Heat-bath dynamics of the paths of a 3-state Markov chain

A doubly infinite sequence of the letters a, b, c is a stationary Markov chain, whose transition matrix is [[2,2,1], [3,1,1], [2,2,1]]/5. At rate 1 each site is redrawn given all the others. Bound the generator's gap Δ in equilibrium.

All bounds are rounded outwards (lower ones down, upper ones up). The percentage width comes from the printed bounds, as does the percentage after “at least”, which is rounded down.

Minus the generator is H = Σhᵢ, with projectors hᵢ = 1 − (conditional average over site i). In each context, with a dot for that site, the odds of a:b:c are
2:3:1 in a·a c·a
2:1:1 in a·b c·b
2:2:1 in a·c c·c
6:3:2 in b·a
6:1:2 in b·b
3:1:1 in b·c

Path coupling gives Δ ≥ κ if a one-site difference between two copies always heals faster, by κ, than it spreads. The difference heals at rate 1, and spreads at the total variation by which it shifts a neighbour's law. When the site beyond is a, b, c, that is:
difference | left | right | worst total
a/b | 1/4, 16/99, 1/4 | 5/22, 1/6, 1/5 | 21/44
a/c | 1/10, 4/55, 1/10 | 0, 0, 0 | 1/10
b/c | 3/20, 4/45, 3/20 | 5/22, 1/6, 1/5 | 83/220
So κ = 1 − 21/44 = 23/44.

H² is H plus anticommutators, and only nearby ones can be negative. They obey {hᵢ,hⱼ} ≥ −c(hᵢ + hⱼ), with c the largest canonical correlation below 1 between the two sites, given the rest. The leading cases, one for each nonzero value:
context | joint weights | c²
a··a | [[4,6,2], [6,3,2], [2,3,1]] | 73/1320
a··b | [[4,2,2], [6,1,2], [2,1,1]] | 3/80
a··c | [[4,4,2], [6,2,2], [2,2,1]] | 1/20
b··a | [[12,18,6], [6,3,2], [4,6,2]] | 0.0356
b··b | [[12,6,6], [6,1,2], [4,2,2]] | 0.0245
b··c | [[6,6,3], [3,1,1], [2,2,1]] | 16/495
So c ≤ 0.236: H² ≥ (1 − 2c)H gives Δ ≥ 0.528.

The transfer matrix on a, b, c is [[2,2,1], [3,1,1], [2,2,1]]/5. From (5x + 1)x(x − 1) = 0 its top eigenvalue is 1, with left vector (7, 5, 3) and right (1, 1, 1). So P(aa) = 14/75, P(ab) = 14/75, P(ac) = 7/75, P(ba) = 1/5, P(bb) = 1/15, P(bc) = 1/15, P(ca) = 2/25, P(cb) = 2/25, P(cc) = 1/25.

Upper bounds. A test function Σₓe^(ikx)uₓ gives Δ ≤ f/S, its Dirichlet form over its variance, per site. Below, [w] is 1 where the string w occurs and 0 elsewhere. For u = [b] at k = π, f sums probability × rate × |change|² over one direction of each move that contributes: a(b→a)a 14/125 × 1/3 × 1; a(b→a)b 14/375 × 1/2 × 1; a(b→a)c 14/375 × 2/5 × 1; a(c→b)a 14/375 × 1/2 × 1; a(c→b)b 14/375 × 1/4 × 1; a(c→b)c 7/375 × 2/5 × 1; b(b→a)a 1/25 × 6/11 × 1; b(b→a)b 1/75 × 2/3 × 1; b(b→a)c 1/75 × 3/5 × 1; b(c→b)a 2/75 × 3/11 × 1; b(c→b)b 2/75 × 1/9 × 1; b(c→b)c 1/75 × 1/5 × 1; c(b→a)a 6/125 × 1/3 × 1; c(b→a)b 2/125 × 1/2 × 1; c(b→a)c 2/125 × 2/5 × 1; c(c→b)a 2/125 × 1/2 × 1; c(c→b)b 2/125 × 1/4 × 1; c(c→b)c 1/125 × 2/5 × 1. S is the Fourier sum of the covariances at all distances, and both come from unrounded values. The best few distinct bounds from each length of string, with k the best multiple of π/2 or π/3 for each u:
u | mean | covariance at distance 0, 1, … | k | S | f | Δ ≤
[a] | 7/15 | 56/225, −7/225, 7/1125 | π | 49/150 | 0.2355 | 0.721
[b] | 1/3 | 2/9, −2/45, 2/225 | π | 1/3 | 0.2036 | 0.611
[a] − [b] | 2/15 | 176/225, −34/225, 34/1125 | π | 29/25 | 0.719 | 0.620
[b] − [c] | 2/15 | 116/225, −13/225, 13/1125 | π | 33/50 | 0.490 | 0.743
[ab] | 14/75 | 854/5625, −196/5625, 56/5625 | π | 154/625 | 839/3750 | 839/924
[ba] | 1/5 | 4/25, −1/25, 1/125 | π | 13/50 | 956/4125 | 0.892
[aba] | 14/125 | 0.0995, −196/15625, 224/15625 | π | 0.158 | 0.166 | 1.06
[bab] | 2/25 | 46/625, −4/625, 8/625 | π | 74/625 | 0.135 | 1.15
Optimizing u on 2, 3, 4, 5 sites (6, 18, 54, 162 parameters, 0.1 s) gives Δ ≤ 0.6023, 0.60164, 0.60164, 0.60164 at k = π.

Lower bounds. Let εₘ be the least nonzero level of m consecutive terms with the worst fixed boundary. Terms more than 1 apart commute, so their products are ≥ 0, and ‖h‖ ≤ 1. Squaring the block and adding its translates, as Knabe did, then gives Δ ≥ (mεₘ − 1)/(m − 1). Gosset and Mozgunov's weights j(m + 1 − j) on the terms give (25/21)(ε₄ − 1/5) at m = 4. A semidefinite program also finds a γ for which H² − γH splits into positive m-term pieces and positive distant products, so Δ ≥ γ.
m | largest matrix | εₘ ≥ | that boundary | Knabe | Gosset–Mozgunov | unknowns in the program | γ | seconds
2 | 9 | 0.7648 | a…a | 0.5296 | 0.5296 | 27 | 0.5920 | 0.05
3 | 27 | 0.6977 | a…a | 0.546 | 0.552 | 324 | 0.60084 | 0.1
4 | 81 | 0.6650 | a…a | 0.553 | 31/56 | – | not run | 0.02
5 | 243 | 0.6467 | a…a | 0.558 | 0.551 | – | not run | 0.3

So 0.60084 ≤ Δ ≤ 0.60164, a width of 0.13% of the upper bound. The level ε₅ exceeds Δ by at least 7.4%.